Relaxation rate of a birth–death process with inflow

A count n = 0, 1, 2, … rises by one at rate b(n) = 8 (inflow) and falls by one at rate d(n) = n + 12 min(n, 1) (decay + service). Bound the generator's gap Δ, with no cut-off on n.

Bounds are rounded outwards (lower ones down, upper ones up), and the constant B in Hardy's inequality is rounded up. Percentages come from the printed bounds.

For any observable f, the differences f(n+1) − f(n) decay under a tridiagonal matrix whose row n is −d(n), a(n) = b(n) + d(n+1), −b(n+1). Constants drop out, so its lowest level is Δ. A positive trial vector with successive ratios v(n) gives Chen's Barta-type bound Δ ≥ inf κ(n), κ = a(n) − d(n)/v(n−1) − b(n+1)v(n).
With v = 1, κ = 1 for n ≥ 1, and runs 13, 1, 1, 1, 1, 1, …. Its least value is at n = 1, so Δ ≥ 1.
With v = 5/4, κ = 0.2n + 1.4 for n ≥ 1, and runs 11, 1.6, 1.8, 2, 2.2, 2.4, …. Its least value is at n = 1, so Δ ≥ 8/5.

From π(n+1)/π(n) = b(n)/d(n+1), the equilibrium π runs 0.430, 0.265, 0.151, 0.081, 0.040, 0.019, 0.0084, 0.0036, …, with median 1. Hardy's inequality gives Δ ≥ 1/(4B), where B is the largest product of a tail's probability and the resistance Σ1/(πb) between it and the median. From the unrounded π, the largest on each side are 1/b(0) = 1/8 for n = 0 and 0.0735 × 2.85 for n ≥ 4. So Δ ≥ 1/(4 × 0.21) ≥ 1.19.

To force κ ≥ x, take p(n) = b(n+1)v(n) from the pivots p(n) = a(n) − x − b(n)d(n)/p(n−1):
n | b | d | a | p at x = 2.87, rounded down | at 2.88, up
0 | 8 | 0 | 21 | 18.13 | 18.12
1 | 8 | 13 | 22 | 13.393 | 13.381
2 | 8 | 14 | 23 | 11.767 | 11.75
3 | 8 | 15 | 24 | 10.931 | 10.908
4 | 8 | 16 | 25 | 10.42 | 10.386
5 | 8 | 17 | 26 | 10.078 | 10.026
6 | 8 | 18 | 27 | 9.8414 | 9.7574
7 | 8 | 19 | 28 | 9.685 | 9.5421
8 | 8 | 20 | 29 | 9.6096 | 9.3523
9 | 8 | 21 | 30 | – | 9.1566
10 | 8 | 22 | 31 | – | 8.8989
11 | 8 | 23 | 32 | – | 8.4433
12 | 8 | 24 | 33 | – | 7.3801
13 | 8 | 25 | 34 | – | 4.0201
14 | 8 | 26 | 35 | – | −19.62
As p(8) ≥ (6/5)b(9), continue with v = 6/5. Then κ(9 + j) − 2.87 ≥ (50j + 9)/300 ≥ 0, so Δ ≥ 2.87. The pivot −19.62 shows that a finite block has a level at or below 2.88, so Δ ≤ 2.88.

The same two tests, with x optimized:
pivots kept | tail v | Δ ≥ | Δ ≤ | width over the best upper bound | seconds
3 | 11/8 | 2.09 | 7.29 | 181% | 0.02
5 | 7/5 | 2.65 | 4.32 | 58% | 0.01
8 | 11/9 | 2.858 | 3.16 | 10% | 0.02
11 | 7/6 | 2.8757 | 2.919 | 1.5% | 0.02
14 | 9/8 | 2.87707 | 2.8809 | 0.13% | 0.02
16 | 10/9 | 2.87710 | 2.87767 | 0.020% | 0.02
19 | 11/10 | 2.87710 | 2.87713 | 0.0010% | 0.02

So 2.87710 ≤ Δ ≤ 2.87713, a width of 0.0010% of the upper bound. Hardy reaches 41% of that bound, and v = 5/4 reaches 56%. The test function n has ⟨b⟩/Var n ≈ 8.00/2.01, about 1.38 times that bound (uncertified).